Is the CCSD density matrix that of any state? Trans-diphosphene (HPPH) with P–H at 2.9 Å, (10e, 9o)

The model geometry is planar C2h, with these bond lengths in Å: P1–P2 2.03; P1–H1, P2–H2 1.44. Angle: H1–P1–P2 94°. Dihedral: H1–P1–P2–H2 180°. From there P1–H1 and P2–H2 are set to 2.9 Å, the pieces moving rigidly. H is the Coulomb Hamiltonian of 10 electrons in the 9 natural orbitals of a ¹Ag CASSCF/cc-pVDZ solution, with 11 inner orbitals (5 ag, 1 bg, 1 au, 4 bu) kept full. This finite model is defined by its integrals in double precision, and its lower bounds say nothing about the continuum.

Orbitals (C2h labels; main atomic weights):
1 (bu): mainly s; P 3s 78%, P 3p 18%
2 (ag): σ(P1–P2); P 3p 97%
3 (au): π(P1–P2); P 3p 99%
4 (bu): in-plane π(P1–P2); P 3p 96%
5 (ag): nonbonding; H 1s 97%
6 (bu): nonbonding; H 1s 96%
7 (ag): in-plane π*(P1–P2); P 3p 98%
8 (bg): π*(P1–P2); P 3p 100%
9 (bu): σ*(P1–P2); P 3p 79%, P 3s 18%

The determinant Φ with occupations |222220000⟩ lies at −682.2077 hartree. E is H's lowest singlet eigenvalue, in millihartree (mEh) from there, and −E will be called the correlation energy. Which positivity conditions do the CCSD moments break, and does that take the CCSD energy below E?

Energy bounds are rounded outwards (lower ones down, upper ones up), and the Hartree–Fock, MP2, CCSD and CCSD(T) energies towards E. The bounds' gaps, and the percentages that follow, come from the printed numbers.

⟨H⟩ is linear in the one- and two-electron density matrices (the moments), so its minimum under conditions that every state obeys is a lower bound, here certified in interval arithmetic. The minimizing moments are called the optimum. With annihilators a, occupations n = a†a and their total N, ⟨B†B⟩ ≥ 0 for any linear combination B of monomials aa (D), a†a† (Q) or a†a (G). For aaa (T1) or a†aa (T2), the three-electron terms cancel in ⟨B†B + BB†⟩ ≥ 0. The moments are spin-invariant, and obey the sum rules ⟨X(N − 10)⟩ = ⟨XS_z⟩ = 0 for X = 1 or a†a.

Full CI (1,402 ¹Ag functions) gives a state Ψ with the leading weights |222220000⟩ 0.471, |222202000⟩ 0.392, |220220020⟩ 0.017, |222020200⟩ 0.015, |221120110⟩ 0.014, |220202020⟩ 0.014. Ψ proves E ≤ −338.759 and is numerically exact, so a lower bound's gap to that is its own slack. MP2, CCSD (iterated from the CISD amplitudes) and CCSD(T) are floating-point values for the same H, on the restricted Hartree–Fock solution that Φ relaxes to. Its HOMO–LUMO gap is 0.17 hartree. In mEh from Φ, it lies at −40.828, MP2 at −231.113, CCSD at −342.671 and CCSD(T) at −355.848.

The CCSD moments are symmetrized matrix elements between its left (Λ) and right states. They obey the sum rules and give its energy, but since the two states differ, squares need not be positive. Like the optima, they are uncertified. In this selection, n with no arrow counts both spins, and S is an orbital's spin.
rounded mean of | Ψ | CCSD | DQG+T1+T2 | DQG
n₁ | 1.987 | 1.989 | 1.986 | 1.975
n₂ | 1.966 | 1.967 | 1.965 | 1.956
n₃ | 1.886 | 1.825 | 1.881 | 1.866
n₄ | 1.883 | 1.796 | 1.878 | 1.856
n₅ | 1.089 | 1.044 | 1.090 | 1.127
n₆ | 0.910 | 0.955 | 0.909 | 0.876
n₇ | 0.124 | 0.208 | 0.129 | 0.155
n₈ | 0.120 | 0.180 | 0.125 | 0.146
n₉ | 0.037 | 0.035 | 0.038 | 0.042
a†₆↑a†₆↓a₅↓a₅↑ | −0.490 | −0.463 | −0.488 | −0.481
a†₈↑a†₈↓a₃↓a₃↑ | −0.180 | −0.196 | −0.182 | −0.197
a†₇↑a†₇↓a₄↓a₄↑ | −0.169 | −0.241 | −0.170 | −0.181
S₃·S₈ | −0.017 | 0.007 | −0.016 | −0.016
S₇·S₈ | −0.016 | −0.026 | −0.018 | −0.019

An eigenvalue is the least value of a condition's mean square over B with coefficients of norm 1. For the CCSD moments:
condition | eigenvalue | its operator B
D | −0.037 | 0.63 a₈↓a₆↑ − 0.63 a₈↑a₆↓ + 0.23 a₅↓a₃↑ − 0.23 a₅↑a₃↓ − 0.17 a₈↓a₄↑ + …
Q | −0.038 | 0.62 a†₃↑a†₅↓ − 0.62 a†₃↓a†₅↑ + 0.23 a†₆↑a†₈↓ − 0.23 a†₆↓a†₈↑ − 0.18 a†₃↑a†₇↓ + …
G | −0.041 | 0.48 a†₅↑a₈↑ + 0.48 a†₅↓a₈↓ − 0.35 a†₃↑a₆↑ − 0.35 a†₃↓a₆↓ + 0.19 a†₆↑a₃↑ + …
T1 | −0.040 | 0.49 a₇↑a₆↓a₆↑ + 0.46 a₇↑a₅↓a₅↑ − 0.41 a₇↑a₆↓a₄↑ + 0.37 a₇↑a₆↑a₄↓ + 0.36 a₆↓a₆↑a₅↑ + …
T2 | −0.11 | 0.40 a†₅↓a₆↓a₆↑ − 0.32 n₆↓a₅↑ − 0.31 n₆↑a₅↑ + 0.24 n₅↓a₅↑ + 0.24 a†₄↓a₆↓a₅↑ + …

CCSD violates D, for example on orbitals 5, 6 [nonbonding]. Take B₁ = a₅↓a₅↑ and B₂ = a₆↓a₆↑.
rounded mean of | Ψ | CCSD
B₁†B₁ = n₅↑n₅↓ | 0.539 | 0.470
B₂†B₂ = n₆↑n₆↓ | 0.448 | 0.426
B₁†B₂ = a†₅↑a†₅↓a₆↓a₆↑ | −0.490 | −0.463
In the last column the cross term's size exceeds the Cauchy–Schwarz limit √(0.470×0.426) = 0.447. For B = B₁ + B₂, ⟨B†B⟩ = 0.470 + 0.426 − 2×0.463 = −0.030, against 0.007 in Ψ.

CCSD violates Q, for example on orbitals 5, 6 [nonbonding]. Take B₁ = a†₆↑a†₆↓ and B₂ = a†₅↑a†₅↓.
rounded mean of | Ψ | CCSD
B₁†B₁ = (1−n₆↑)(1−n₆↓) = 1 − n₆↑ − n₆↓ + n₆↑n₆↓ | 0.539 | 0.470
B₂†B₂ = (1−n₅↑)(1−n₅↓) = 1 − n₅↑ − n₅↓ + n₅↑n₅↓ | 0.450 | 0.426
B₁†B₂ = a₆↓a₆↑a†₅↑a†₅↓ = a†₅↑a†₅↓a₆↓a₆↑ | −0.490 | −0.463
In the last column the cross term's size exceeds the Cauchy–Schwarz limit √(0.470×0.426) = 0.447. For B = B₁ + B₂, ⟨B†B⟩ = 0.470 + 0.426 − 2×0.463 = −0.030, against 0.009 in Ψ.

CCSD violates G, for example on orbitals 3 [π(P1–P2)], 5, 6 [nonbonding] and 8 [π*(P1–P2)]. Take B₁ = a†₈↓a₅↓ and B₂ = a†₃↑a₆↑.
rounded mean of | Ψ | CCSD
B₁†B₁ = n₅↓(1−n₈↓) = n₅↓ − n₅↓n₈↓ | 0.512 | 0.455
B₂†B₂ = (1−n₃↑)n₆↑ = n₆↑ − n₃↑n₆↑ | 0.026 | 0.023
B₁†B₂ = a†₅↓a₈↓a†₃↑a₆↑ = a†₃↑a†₅↓a₈↓a₆↑ | −0.012 | −0.126
In the last column the cross term's size exceeds the Cauchy–Schwarz limit √(0.455×0.023) = 0.102. For B = B₁ + 3B₂, ⟨B†B⟩ = 0.455 + 9×0.023 − 6×0.126 = −0.094, against 0.674 in Ψ.

CCSD violates T1, for example on orbitals 5, 6 [nonbonding] and 8 [π*(P1–P2)]. Take B₁ = a₈↑a₅↓a₅↑ and B₂ = a₈↑a₆↓a₆↑ (braces are anticommutators).
rounded mean of | Ψ | CCSD
{B₁†, B₁} = n₅↑n₅↓n₈↑ + (1−n₅↑)(1−n₅↓)(1−n₈↑) = 1 − n₅↑ − n₅↓ − n₈↑ + n₅↑n₅↓ + n₅↑n₈↑ + n₅↓n₈↑ | 0.455 | 0.487
{B₂†, B₂} = n₆↑n₆↓n₈↑ + (1−n₆↑)(1−n₆↓)(1−n₈↑) | 0.533 | 0.409
{B₁†, B₂} = [n₈↑ + (1−n₈↑)]a†₅↑a†₅↓a₆↓a₆↑ = a†₅↑a†₅↓a₆↓a₆↑ | −0.490 | −0.463
In the last column the cross term's size exceeds the Cauchy–Schwarz limit √(0.487×0.409) = 0.446. For B = B₁ + B₂, ⟨B†B + BB†⟩ = 0.487 + 0.409 − 2×0.463 = −0.030, against 0.008 in Ψ.

CCSD violates T2, for example on orbitals 4 [in-plane π(P1–P2)] and 5, 6 [nonbonding]. Take B₁ = a†₄↓a₅↓a₅↑ and B₂ = a†₄↓a₆↓a₆↑.
rounded mean of | Ψ | CCSD
{B₁†, B₁} = (1−n₄↓)n₅↑n₅↓ + n₄↓(1−n₅↑)(1−n₅↓) = n₄↓ − n₄↓n₅↑ − n₄↓n₅↓ + n₅↑n₅↓ | 0.454 | 0.480
{B₂†, B₂} = (1−n₄↓)n₆↑n₆↓ + n₄↓(1−n₆↑)(1−n₆↓) | 0.534 | 0.412
{B₁†, B₂} = [(1−n₄↓) + n₄↓]a†₅↑a†₅↓a₆↓a₆↑ = a†₅↑a†₅↓a₆↓a₆↑ | −0.490 | −0.463
In the last column the cross term's size exceeds the Cauchy–Schwarz limit √(0.480×0.412) = 0.445. For B = B₁ + B₂, ⟨B†B + BB†⟩ = 0.480 + 0.412 − 2×0.463 = −0.034, against 0.008 in Ψ.

The lower bounds L are:
conditions | L | gap over −E | seconds
DQ | −1195.253 | 253% | 0.1
DQG | −352.867 | 4.2% | 0.2
DQG+T1 | −346.429 | 2.3% | 0.4
DQG+T1+T2 | −340.113 | 0.40% | 3.2
Each comes with an identity ⟨H⟩ − L = a sum of squares, which holds for any moments that obey the sum rules. Split by condition, the certificates found give, in mEh:
certificate | moments | D | Q | G | T1 | T2 | rounding | ⟨H⟩ − L
DQ | Ψ | 114.593 | 741.900 | – | – | – | 0.001 | 856.494
DQ | CCSD | 118.388 | 734.193 | – | – | – | 0.001 | 852.582
DQG | Ψ | 0.745 | 2.950 | 10.411 | – | – | 0.002 | 14.108
DQG | CCSD | 0.204 | 2.808 | 7.183 | – | – | 0.001 | 10.196
DQG+T1 | Ψ | 0.082 | 0.659 | 3.683 | 3.244 | – | 0.002 | 7.670
DQG+T1 | CCSD | −1.210 | −3.883 | 3.395 | 5.455 | – | 0.001 | 3.758
DQG+T1+T2 | Ψ | 0.033 | 0.017 | 0.356 | 0.024 | 0.922 | 0.002 | 1.354
DQG+T1+T2 | CCSD | −2.337 | −4.125 | −0.560 | −0.473 | 4.935 | 0.002 | −2.558

Only DQG+T1+T2 shows that CCSD is below E, and puts it at least 2.558 mEh below (about 0.76% of −E). The most negative term of the DQG+T1+T2 certificate is from Q. DQG already shows that CCSD(T) is below E, and DQG+T1+T2 puts it at least 15.735 mEh below (about 4.6% of −E). MP2 is at least 107.646 mEh above E (about 32% of −E).